H₄³⁺ as a puckered square: a two-sided bound from Temple's inequality, with the next level bounded by Sturmians

An electron moves around these fixed nuclei, with positions (x, y, z) in bohr:
  1: charge 1 at (1.3, 0, 0.42)
  2: charge 1 at (0, 1.3, −0.42)
  3: charge 1 at (0, −1.3, −0.42)
  4: charge 1 at (−1.3, 0, 0.42)
E is the ground-state energy. In atomic units, without the constant repulsion between the nuclei, H = −∇²/2 + V, where V is the sum over the nuclei of −(charge)/(distance from the nucleus). Write Δ for ∇².
A variational calculation with many Gaussians gives E ≈ −2.1819 (computed). It guides the search, but the proof does not rely on it. The task is to bound E from both sides, without a basis set. Proved bounds are rounded outwards at each step, and the window comes from the printed bounds.

Let E₁ be the next level among states that are even in x and y, as the lowest one is. On these states (H − E)(H − E₁) ≥ 0, as no level lies between. For a trial state with mean ⟨H⟩ < E₁ and variance σ² = ⟨H²⟩ − ⟨H⟩², that gives
  ⟨H⟩ − σ²/(E₁ − ⟨H⟩) ≤ E ≤ ⟨H⟩ (Temple's inequality).
E₁ may be replaced by a proved lower bound that is still above ⟨H⟩, but not by a variational estimate, which is too high. So first bound E₁ from below.

Let T = (k² − ∇²)/2. By the Birman–Schwinger principle, H has as many levels below −k²/2 as −kT⁻¹V has eigenvalues above k. For one nucleus of charge Z, that operator's eigenvalues are Z/n, and its eigenfunctions are the Sturmians of shell n, which are hydrogen-like orbitals that all have the exponent k. Keep the shells n ≤ N on each nucleus, and raise its other eigenvalues to Z/(N + 1). In the inner product ⟨f|T|g⟩, that gives
  −kT⁻¹V ≤ C + F,
where the number C is the sum of Z/(N + 1) over the nuclei, and F is the sum of Z(1/n − 1/(N + 1)) times the projection on each shell that is kept. F has finite rank, so its eigenvalues are those of a small matrix of the Sturmians' overlaps. These are polynomials times exponentials, such as (1 + kR) exp(−kR) for two 1s Sturmians a distance R apart. If C plus F's second largest eigenvalue on these states is at most k, then E₁ ≥ −k²/2. Here are the smallest such k, rounded up, as shells are added:
  N | size of the matrix | C | k | F's two largest eigenvalues | −k²/2, rounded down
  1 | 2 | 2.000 | 2.47 | 0.547, 0.465 | −3.06
  2 | 8 | 1.333 | 1.94 | 0.930, 0.599 | −1.89
  3 | 20 | 1.000 | 1.73 | 1.331, 0.721 | −1.50
At k = 1.73, the condition was verified in interval arithmetic, which proves E₁ ≥ −1.5.

Terms that are alike share a coefficient, and are written as sums:
  Σ is over all the nuclei
  Σ_K is over the pairs (1, 2), (1, 3), (2, 4) and (3, 4), 2.0 apart
  Σ_L is over the pairs (1, 4) and (2, 3), 2.6 apart
  Σ_T is over the triples (1, 2, 3), (2, 1, 4), (3, 1, 4) and (4, 2, 3)
Inside a sum, a, b and d are the electron's distances from the first, second and third nucleus. So |∇a| = 1 and Δa = 2/a, and c = ∇a·∇b is the cosine of the angle between the directions to the two nuclei. Also r² = x² + y² + z².

Now take ψ = P, with P a combination of Slater-like functions, so that Hψ = VP − ΔP/2. The variance is the mean square of Hψ/ψ − ⟨H⟩, the deviation of the local energy. The tables of regions show where that is large, but do not steer the search. Each round scans a fixed list of functions, with exponents and constants sized from the variational calculation, skipping any that are nearly combinations of those in use. Of the candidates that do not raise ⟨H⟩ too far, it keeps the one that gives the least σ². The others shown are sampled afterwards, favouring a low σ² or ⟨H⟩ but leaving out near-ties with the one kept. These rounds are only computed, and the last state is then treated rigorously.

Using the computed E, draw an exponent at random near 0.9√(−2E), and round it. Start with equal orbitals on all the nuclei, P = Σ(exp(−1.9a)).
Then ⟨H⟩ ≈ −1.95 and σ² ≈ 1.9. Temple's correction is about 1.9/0.45 ≈ 4.2.

Round 1. The variance comes from these regions:
  region | probability | share of σ² | mean deviation there
  within 0.5 of a nucleus | 24% | 85% | 1.5
  in between | 75% | 15% | −0.5
  over 2 from every nucleus | 1% | under 0.5% | −0.40
Some of the candidates have these Laplacians:
  f = Σ_L((a − b)² exp(−0.95a − 0.95b)), Δf = Σ_L((4(a − b)/a − 1.9(a − b)²/a − 4(a − b)/b − 1.9(a − b)²/b + 4(1 − c) + 1.805(1 + c)(a − b)²) exp(−0.95a − 0.95b)).
  f = Σ_K(ab exp(−1.5a − 1.5b)), Δf = Σ_K((2a/b + 2b/a − 6a − 6b + 2c + 4.5ab − 3ac − 3bc + 4.5abc) exp(−1.5a − 1.5b)).
  f = Σ_K(exp(−0.95a − 0.95b)), Δf = Σ_K((−1.9/a − 1.9/b + 1.805(1 + c)) exp(−0.95a − 0.95b)).
  f = Σ_L(exp(−0.38a − 1.52b) + exp(−1.52a − 0.38b)), Δf = Σ_L((−0.76/a − 3.04/b + 0.1444(17 + 8c)) exp(−0.38a − 1.52b) + (−3.04/a − 0.76/b + 0.1444(17 + 8c)) exp(−1.52a − 0.38b)).
  f = Σ_L((a + b) exp(−0.95a − 0.95b)), Δf = Σ_L((2/a − 1.9(a + b)/a + 2/b − 1.9(a + b)/b − 3.8(1 + c) + 1.805(1 + c)(a + b)) exp(−0.95a − 0.95b)).
  f = Σ_K(exp(−1.5a − 1.5b)), Δf = Σ_K((−3/a − 3/b + 4.5 + 4.5c) exp(−1.5a − 1.5b)).
With the coefficients that minimize σ² for each of the 62 candidates, the results include:
  function | its coefficient | ⟨H⟩ | σ²
  Σ_L((a − b)² exp(−0.95a − 0.95b)) | −1.2 | −2.0957 | 1.23
  Σ_K(ab exp(−1.5a − 1.5b)) | 4.3 | −2.1683 | 0.0471
  Σ_K(exp(−0.95a − 0.95b)) | 18 | −2.1745 | 0.0259
  Σ_T(exp(−0.64a − 0.64b − 0.64d)) | 8.0 | −2.1735 | 0.0190
  Σ_L(exp(−0.38a − 1.52b) + exp(−1.52a − 0.38b)) | −6.3 | −2.1702 | 0.0388
  Σ_L((a + b) exp(−0.95a − 0.95b)) | 3.8 | −2.1651 | 0.0305
  Σ_K(exp(−1.5a − 1.5b)) | 75 | −1.9976 | 0.937
Keep Σ_T(exp(−0.64a − 0.64b − 0.64d)). Rounded, P = Σ(exp(−1.9a)) + 8 Σ_T(exp(−0.64a − 0.64b − 0.64d)).
Then ⟨H⟩ ≈ −2.173 and σ² ≈ 0.019. Temple's correction is about 0.019/0.67 ≈ 0.028.

Round 2. The variance comes from these regions:
  region | probability | share of σ² | mean deviation there
  within 0.5 of a nucleus | 11% | 18% | −0.02
  in between | 87% | 81% | within ±0.005
  over 2 from every nucleus | 2% | 1% | −0.09
Some of the candidates have these Laplacians:
  f = Σ_L(exp(−3a − 3b)), Δf = Σ_L((−6/a − 6/b + 18 + 18c) exp(−3a − 3b)).
  f = Σ(exp(−1.9a)/(3 + a)), Δf = Σ((−3.8/(a(3 + a)) + 3.61/(3 + a) − 2/(a(3 + a)²) + 3.8/(3 + a)² + 2/(3 + a)³) exp(−1.9a)).
  f = Σ(a exp(−1.9a)), Δf = Σ((2/a − 7.6 + 3.61a) exp(−1.9a)).
  f = z² exp(−3√(5 + r²)), Δf = (2 + 9r²z²/(5 + r²) + 3r²z²/((5 + r²)√(5 + r²)) − 21z²/√(5 + r²)) exp(−3√(5 + r²)).
  f = exp(−1.9√(1 + r²)), Δf = (3.61r²/(1 + r²) + 1.9r²/((1 + r²)√(1 + r²)) − 5.7/√(1 + r²)) exp(−1.9√(1 + r²)).
With the coefficients that minimize σ² for each of the 61 candidates, the results include:
  function | its coefficient | ⟨H⟩ | σ²
  Σ_L(exp(−3a − 3b)) | −250 | −2.1777 | 0.0114
  Σ(exp(−1.9a)/(3 + a)) | −1.8 | −2.1805 | 0.00411
  Σ(a exp(−1.9a)) | 0.48 | −2.1812 | 0.00219
  z² exp(−3√(5 + r²)) | 110 | −2.1741 | 0.0171
  exp(−1.9√(1 + r²)) | −4.4 | −2.1767 | 0.0131
Keep Σ(a exp(−1.9a)). Rounded, P = Σ(exp(−1.9a)) + 4.3 Σ_T(exp(−0.64a − 0.64b − 0.64d)) + 0.48 Σ(a exp(−1.9a)).
Then ⟨H⟩ ≈ −2.1812 and σ² ≈ 0.0022. Temple's correction is about 0.0022/0.68 ≈ 0.0032.

Round 3. The variance comes from these regions:
  region | probability | share of σ² | mean deviation there
  within 0.5 of a nucleus | 12% | 5% | 0.015
  in between | 86% | 90% | −0.003
  over 2 from every nucleus | 2% | 5% | 0.04
Some of the candidates have these Laplacians:
  f = Σ_L(exp(−0.95a − 0.95b)), Δf = Σ_L((−1.9/a − 1.9/b + 1.805(1 + c)) exp(−0.95a − 0.95b)).
  f = exp(−3√(1 + r²)), Δf = (9r²/(1 + r²) + 3r²/((1 + r²)√(1 + r²)) − 9/√(1 + r²)) exp(−3√(1 + r²)).
  f = Σ_L(ab exp(−3a − 3b)), Δf = Σ_L((2a/b + 2b/a − 6a(2 + c) − 6b(2 + c) + 2c + 18ab(1 + c)) exp(−3a − 3b)).
With the coefficients that minimize σ² for each of the 59 candidates, the results include:
  function | its coefficient | ⟨H⟩ | σ²
  Σ_L(exp(−0.95a − 0.95b)) | no gain (meaning under about 1%)
  exp(−3√(1 + r²)) | −2.3 | −2.18160 | 0.00123
  Σ_L(ab exp(−3a − 3b)) | −85 | −2.18156 | 0.00127
  Σ_K(exp(−1.9b)/(3 + a) + exp(−1.9a)/(3 + b)) | 0.93 | −2.18124 | 0.00209
Keep exp(−3√(1 + r²)). Rounded, P = Σ(exp(−1.9a)) + 5 Σ_T(exp(−0.64a − 0.64b − 0.64d)) + 0.44 Σ(a exp(−1.9a)) − 2.3 exp(−3√(1 + r²)).
Then ⟨H⟩ ≈ −2.1816 and σ² ≈ 0.0012. Temple's correction is about 0.0012/0.68 ≈ 0.0018.

Round 4. The variance comes from these regions:
  region | probability | share of σ² | mean deviation there
  within 0.5 of a nucleus | 12% | 8% | 0.012
  in between | 86% | 86% | −0.002
  over 2 from every nucleus | 2% | 6% | 0.03
Some of the candidates have these Laplacians:
  f = Σ_K((a − b) exp(−1.9a) + (b − a) exp(−1.9b)), Δf = Σ_K((2/a − 3.8(a − b)/a − 2/b + 3.8(c − 1) + 3.61(a − b)) exp(−1.9a) + (−2/a + 2/b − 3.8(b − a)/b + 3.8(c − 1) + 3.61(b − a)) exp(−1.9b)).
  f = Σ(a² exp(−1.9a)), Δf = Σ((6 − 11.4a + 3.61a²) exp(−1.9a)).
  f = Σ_L(exp(−1.5a − 1.5b)), Δf = Σ_L((−3/a − 3/b + 4.5 + 4.5c) exp(−1.5a − 1.5b)).
With the coefficients that minimize σ² for each of the 58 candidates, the results include:
  function | its coefficient | ⟨H⟩ | σ²
  Σ_K((a − b) exp(−1.9a) + (b − a) exp(−1.9b)) | no gain
  Σ(a² exp(−1.9a)) | 0.014 | −2.18158 | 0.00120
  Σ_L(exp(−1.5a − 1.5b)) | −2.9 | −2.18169 | 9.52×10⁻⁴
  Σ_K(exp(−1.9b)/(1 + a) + exp(−1.9a)/(1 + b)) | −0.20 | −2.18163 | 0.00116
  Σ_T((a + b + d) exp(−0.64a − 0.64b − 0.64d)) | 0.15 | −2.18165 | 8.42×10⁻⁴
Keep Σ_T((a + b + d) exp(−0.64a − 0.64b − 0.64d)). Rounded, P = Σ(exp(−1.9a)) + 4.6 Σ_T(exp(−0.64a − 0.64b − 0.64d)) + 0.37 Σ(a exp(−1.9a)) − 2 exp(−3√(1 + r²)) + 0.15 Σ_T((a + b + d) exp(−0.64a − 0.64b − 0.64d)).
Then ⟨H⟩ ≈ −2.1816 and σ² ≈ 8.5×10⁻⁴. Temple's correction is about 8.5×10⁻⁴/0.68 ≈ 0.0013.

Round 5. The variance comes from these regions:
  region | probability | share of σ² | mean deviation there
  within 0.5 of a nucleus | 12% | 7% | −0.011
  in between | 86% | 78% | within ±0.0005
  over 2 from every nucleus | 2% | 15% | 0.06
Some of the candidates have these Laplacians:
  f = Σ(a exp(−3a)), Δf = Σ((2/a − 12 + 9a) exp(−3a)).
  f = Σ_K(ab exp(−0.95a − 0.95b)), Δf = Σ_K((2a/b + 2b/a − 1.9a(2 + c) − 1.9b(2 + c) + 2c + 1.805ab(1 + c)) exp(−0.95a − 0.95b)).
  f = Σ_L(ab exp(−0.95a − 0.95b)), Δf = Σ_L((2a/b + 2b/a − 1.9a(2 + c) − 1.9b(2 + c) + 2c + 1.805ab(1 + c)) exp(−0.95a − 0.95b)).
With the coefficients that minimize σ² for each of the 57 candidates, the results include:
  function | its coefficient | ⟨H⟩ | σ²
  Σ(a exp(−3a)) | 0.11 | −2.18170 | 7.19×10⁻⁴
  Σ_K(ab exp(−0.95a − 0.95b)) | −0.26 | −2.18182 | 3.66×10⁻⁴
  Σ_L(ab exp(−0.95a − 0.95b)) | −0.77 | −2.18185 | 3.27×10⁻⁴
Keep Σ_L(ab exp(−0.95a − 0.95b)). Rounded, P = Σ(exp(−1.9a)) + 3.6 Σ_T(exp(−0.64a − 0.64b − 0.64d)) + 0.365 Σ(a exp(−1.9a)) − exp(−3√(1 + r²)) + 0.71 Σ_T((a + b + d) exp(−0.64a − 0.64b − 0.64d)) − 0.766 Σ_L(ab exp(−0.95a − 0.95b)).
Then ⟨H⟩ ≈ −2.18184 and σ² ≈ 3.4×10⁻⁴. Temple's correction is about 3.4×10⁻⁴/0.68 ≈ 5.0×10⁻⁴.
One more round finds a smaller σ², but it is below the search's preset floor on σ², so that state is not kept, and the search stops.

For the last state kept, integration with interval arithmetic on boxes, with separate bounds at the nuclei and far away, gives −2.181884 ≤ ⟨H⟩ ≤ −2.181801 and σ² ≤ 3.39×10⁻⁴. Temple's correction is at most 3.39×10⁻⁴/0.681 ≤ 4.98×10⁻⁴, which proves −2.182382 ≤ E ≤ −2.181801, a window of 5.8×10⁻⁴.